Weighted clusters for the spin-1/2 XY model on the bilayer Union Jack lattice, J = (1, 1, 1, 1), Δ = 0

Spins 1/2 sit on the infinite bilayer Union Jack lattice. Its 2D cell has four sites (A1, A2, B1, B2), and A1(1,0) is A1 shifted by (1,0) cells. Each cell's 14 bonds form four symmetry classes:
class 1, J₁ = 1: A1–A1(1,0), A1–A1(0,1), A2–A2(1,0), A2–A2(0,1) (in a layer, making separate nets)
class 2, J₂ = 1: A1–B1, A1–B1(−1,0), A1–B1(0,−1), A1–B1(−1,−1), A2–B2, A2–B2(−1,0), A2–B2(0,−1), A2–B2(−1,−1) (in a layer, making separate nets)
class 3, J₃ = 1: A1–A2 (rungs, making dimers)
class 4, J₄ = 1: B1–B2 (rungs, making dimers)
H = Σ J (SˣᵢSˣⱼ + SʸᵢSʸⱼ + Δ SᶻᵢSᶻⱼ) counts each bond once, with Δ = 0 and ħ = 1. Bound the ground-state energy per site, e.

Bounds are rounded outwards (lower ones down, upper ones up), and a tiny safety margin can shift even round values. Unless stated otherwise, gaps and percentages come from the printed numbers.

Let t₁, t₂, t₃, t₄ be the means of ⟨SˣSˣ + SʸSʸ⟩ over each class and z₁, z₂, z₃, z₄ those of ⟨SᶻSᶻ⟩ over each class. Then e = t₁ + 2t₂ + 0.25 t₃ + 0.25 t₄. One bond splits by its total Sᶻ, with levels −0.5, 0.5, 0. Term by term, e ≥ −(7/2) × 0.5 = −1.7500.

Any state bounds e from above. These repeat a unit along the given cell vectors, perhaps with commuting or disjoint gates on top, so that interval arithmetic can evaluate them on the infinite lattice.
optimized unit | repeated by | e ≤
eight unentangled spins | (1,1) (1,−1) | −0.5 + 10⁻⁶
eight spins with 28 commuting gates exp(−iθSᶻSᶻ), one a bond, in local axes | (1,1) (1,−1) | −0.5252
one 16-site cluster | (2,−2) (1,1) | −0.5222
one 16-site cluster joined by four 4-site gates | (2,−2) (1,1) | −0.5298

For Anderson's cluster bound, spread one cell's total couplings, 4 for t₁, 8 for t₂, 1 for t₃, 1 for t₄, 0 for z₁, 0 for z₂, 0 for z₃ and 0 for z₄, over the matching terms in a cluster, to make an operator W. Averaged over its symmetry copies, ⟨W⟩ = 4e in the ground state, so e ≥ λ/4 for its lowest eigenvalue λ. The weights can be tuned, and other terms added with weights that cancel over equivalent places, since neither changes that average. These are five of 33 clusters tried with tuned weights, each the best trade-off of bound and simplicity in its size range, except IV, picked as a weaker contrast:
I, B1 with its five neighbours and one further site: B1, A1, A1(1,1), A1(1,0), A1(0,1), B2, A2
II, a triangle with six of its 14 neighbours: A1, B1, A1(0,1), B1(−1,0), B2, A2, A2(0,1), A1(1,0), A1(1,1)
III, a class-2 bond with its ten neighbours: A1, B1, A2, B2, A1(1,1), A1(1,0), A1(0,1), B1(−1,−1), B1(−1,0), B1(0,−1), A1(−1,0), A1(0,−1)
IV, a square with eight of its 24 neighbours: A1, A2, A2(1,0), A1(1,0), B1, B2, B1(0,−1), B2(0,−1), A1(−1,0), A2(−1,0), A1(2,0), A2(2,0)
V, a class-2 bond with its ten neighbours and two further sites: A1, B1, A2, B2, A1(1,1), A1(1,0), A1(0,1), B1(−1,−1), B1(−1,0), B1(0,−1), A1(−1,0), A1(0,−1), A2(1,0), A2(0,1)

The table has certified lower bounds on e, with the number of free weights in brackets. The gap is from a row's best bound to the best trial state's energy, relative to that energy's magnitude, 0.5298.
cluster | sites | bonds by class | equal weights | tuned weights | added pair terms | added four-site terms | gap | seconds
I | 7 | 4+5+1+1 | −0.6957 | −0.6079 (8) | −0.6033 (16) | −0.5988 (81) | 13% | 0.5
II | 9 | 5+8+2+1 | −0.6479 | −0.5884 (12) | −0.5876 (20) | not run | 11% | 0.4
III | 12 | 6+14+1+1 | −0.7049 | −0.5733 (20) | −0.5625 (50) | not run | 6.2% | 5
IV | 12 | 6+8+4+2 | −0.8610 | −0.6186 (4) | −0.6176 (6) | not run | 17% | 1
V | 14 | 8+16+3+1 | −0.6589 | −0.5657 (26) | −0.5569 (74) | not run | 5.1% | 40
On V, tuned weights close 72% of the gap from −0.6589 and added pair terms 6.8%. The 9 sites of II beat the 12 of IV by 0.03.

Number the sites of I from 1 to 7. Each row's terms share its weight evenly.
for | terms | equal weight | mean in a ground state of that W | tuned weight
t₁ | 2–4, 2–5 | 2 | −0.118 | 2.73
t₁ | 3–4, 3–5 | 2 | −0.250 | 1.27
t₂ | 1–2 | 1.6 | −0.267 | 2.7
t₂ | 1–3 | 1.6 | −0.152 | 1.45
t₂ | 1–4, 1–5 | 3.2 | −0.072 | 3.83
t₂ | 6–7 | 1.6 | −0.409 | 0.02
t₃ | 2–7 | 1 | −0.256 | 1
t₄ | 1–6 | 1 | −0.236 | 1
z₁ | 2–4, 2–5 | 0 | −0.044 | 0.36
z₁ | 3–4, 3–5 | 0 | −0.101 | −0.36
z₂ | 1–2 | 0 | −0.108 | 0.22
z₂ | 1–3 | 0 | −0.072 | 0.11
z₂ | 1–4, 1–5 | 0 | −0.039 | 0.05
z₂ | 6–7 | 0 | −0.169 | −0.38
z₃ | 2–7 | 0 | −0.068 | 0
z₄ | 1–6 | 0 | −0.059 | 0
Equal weights let t₂ be −0.409 on 6–7 but −0.072 on the equivalent 1–4. Tuning gives these two terms the weights 0.020 and 1.9, and both means become −0.130 in a mixture of the tuned W's lowest states. For total Sᶻ = 1/2, 3/2, 5/2, 7/2, W's lowest levels are −2.4315, −2.4119, −1.8890, 0.0000. With these rounded weights, interval Cholesky factorization proves W ≥ −2.4316, so e ≥ −0.6079.

That optimum still tells apart operators that the lattice makes equivalent. Added terms equalize the sets (a), (b) and (c) in turn, each the best of up to four tried, using five of the eight further free weights.
set | added terms | mean just before its turn | weight
(a) | SˣSˣ + SʸSʸ on 2–3 | 0.206 | −0.43
(a) | SˣSˣ + SʸSʸ on 4–5 | 0.268 | 0.43
(b) | Sᶻ₂Sᶻ₃ | 0.007 | −0.371
(b) | Sᶻ₄Sᶻ₅ | 0.027 | 0.371
(c) | SˣSˣ + SʸSʸ on 1–7 | 0.114 | 0.277
(c) | SˣSˣ + SʸSʸ on 2–6 | 0.098 | −0.214
(c) | SˣSˣ + SʸSʸ on 3–6 | 0.103 | 0.143
(c) | SˣSˣ + SʸSʸ on 4–6, 5–6 | 0.090 | −0.206
The 16 earlier weights are now 2.856, 1.144, 2.716, 1.488, 3.721, 0.075, 1, 1, 0.288, −0.288, 0.234, 0.093, −0.024, −0.303, 0, 0. With this rounding, W ≥ −2.4189, so e ≥ −0.6048, a gain of 0.0031. With unrounded weights, the three steps bring 34%, 41% and 25% of the gain. The table's −0.6033 comes from a separate certificate, with all 16 free weights tuned to seven decimals.

The best lower bound is the table's entry for V with added pair terms, whose certificate isn't printed. So −0.5569 ≤ e ≤ −0.5298, which is 0.0298 to 0.0569 below the unentangled state's −0.5.
uncertified mean | optimum of cluster V | best trial state | difference × coefficient in e
t₁ | −0.1411 | −0.1186 | 0.0225
t₂ | −0.1265 | −0.1308 | −0.0086
t₃ | −0.2963 | −0.2799 | 0.0041
t₄ | −0.3549 | −0.3187 | 0.0091
z₁ | −0.0248 | −0.0094 | 0.0000
z₂ | −0.0269 | −0.0210 | 0.0000
z₃ | −0.0599 | −0.0374 | 0.0000
z₄ | −0.1110 | −0.0746 | 0.0000
The last column adds up to 0.0271, which is cluster V's gap.

Retuning cluster III, without added terms, at other values of Δ gives these bounds, beside some of its uncertified means:
Δ | e ≥ | z₁ | z₂ | z₃ | z₄
−0.6 | −0.5251 | 0.25 | 0.25 | 0.25 | 0.25
−0.4 | −0.5266 | −0.02 | −0.02 | −0.09 | −0.12
−0.2 | −0.5486 | −0.02 | −0.02 | −0.09 | −0.13
0.2 | −0.6017 | −0.03 | −0.03 | −0.08 | −0.15
0.4 | −0.6345 | −0.03 | −0.04 | −0.09 | −0.16
0.8 | −0.7135 | −0.03 | −0.06 | −0.10 | −0.17
Used as a trial state at another Δ, the original ground state has energy e + (z₁ + 2z₂ + 0.25 z₃ + 0.25 z₄)(Δ), which can't be below that row's bound. Since e ≤ −0.5298, Δ = 0.8 gives z₁ + 2z₂ + 0.25 z₃ + 0.25 z₄ ≥ (−0.7135 + 0.5298)/0.8 ≥ −0.230 and Δ = −0.4 gives z₁ + 2z₂ + 0.25 z₃ + 0.25 z₄ ≤ (−0.5266 + 0.5298)/(−0.4) ≤ −0.008.